Delsarte–Yudin bounds for 31 particles on the sphere S⁵ with the attractive–repulsive power law r⁴ − 2r³

N = 31 classical particles lie on the unit sphere in ℝ⁶, and r is the chord between two. The energy E sums r⁴ − 2r³ over all 465 pairs, and E₀ is its minimum. Particles may coincide.

Bounds are rounded outwards (lower ones down, upper ones up). Gaps and the slack on the trial come from the printed bounds.

Write r⁴ − 2r³ as f(t), with t = x·y = 1 − r²/2. The zonal polynomials of S⁵ are P₁ = t, P₂ = (6t² − 1)/5, P₃ = (8t³ − 3t)/5, P₄ = (80t⁴ − 48t² + 3)/35, P₅ = (24t⁵ − 20t³ + 3t)/7, … By the addition theorem, each structure factor S_k = 1 + (2/31) Σ_pairs P_k(t) is a sum of squares. For h = Σ c_k P_k,
E = 480.5 c₀ − 15.5 h(1) + Σ_pairs (f − h) + 15.5 Σ_(k≥1) c_k S_k,
so E₀ ≥ 480.5 c₀ − 15.5 h(1) if h ≤ f and c₁, c₂, … ≥ 0. Numerically f = −1.35 + 0.336 P₁ + 1.48 P₂ − 0.272 P₃ − 0.0903 P₄ − 0.0401 P₅ − 0.0209 P₆ + … The negative P₃ term rules out h = f.

Linear programs find h, and interval arithmetic proves h ≤ f. The dual optimum (uncertified) gives a particle w partners at each contact point t, and its first negative S_k shows the least degree worth trying next.
degree | t (w) with w ≥ 0.01 | f(t) | lower bound | next S_k ≤ −0.002 (k ≤ 14) | seconds
1 | −0.033 (30) | −1.671 | −777.0 | S₂ = −5.0 | 0.04
2 | −0.167 (26.6), 1 (3.4) | −1.684, 0 | −693.58 | – | 0.06

The best of 300 descents puts the particles on 7 sites, to within r = 0.02: 3 sites holding 5 and 4 sites holding 4. Pairs of sites lie at t = −0.177 (×6), −0.164 (×12), −0.155 (×3). Its S_k start 0.094, 0.054, 6.9, 5.8, 2.9, 4.1. Its verified energy gives −693.58 ≤ E₀ ≤ −692.16. Random positions average −629.50, so the correlation energy (the amount that the upper bound saves) is 62.66. Relative to the correlation energy, the gap is 135% at degree 1 and 2.3% at 2.

A short certificate is exactly
h = −1.4436 + 0.292 P₁ + 1.151 P₂,
with h ≤ f proved on 16 subintervals. It has h(1) = −0.0006 against f(1) = 0, so E₀ ≥ −693.65. Its slack on the trial is 1.49. From unrounded values, the S_k supply 94.3% of that, including S₁ (28.7%) and S₂ (65.6%). The table shares out the rest, assigning the trial's pairs to the nearest local minimum of f − h.
t | P₁, P₂ | f | h | pairs | share of slack
−0.167 | −0.167, −0.167 | −1.6840 | −1.6840 | 411 | 3.5%
1 | 1, 1 | 0 | −0.0006 | 54 | 2.2%

The same h gives E₀ ≥ −0.7218N² + 0.0003N for every N.
N | lower | trial's sites × occupancy | upper
29 | −607.026 | 1×5 + 6×4 | −606.257
30 | −649.62 | 2×5 + 5×4 | −648.36
31 | −693.65 | 3×5 + 4×4 | −692.16
32 | −739.12 | 4×5 + 3×4 | −737.63
33 | −786.04 | 5×5 + 2×4 | −784.78

Must particles come close? If all pairs have r ≥ r₀, h ≤ f is only needed there, and degree 14 gives E ≥ −693.38 for r₀ = 0.05, E ≥ −692.86 for r₀ = 0.1 and E ≥ −691.03 for r₀ = 0.2. The last exceeds the upper bound, so every ground state has a pair with r < 0.2.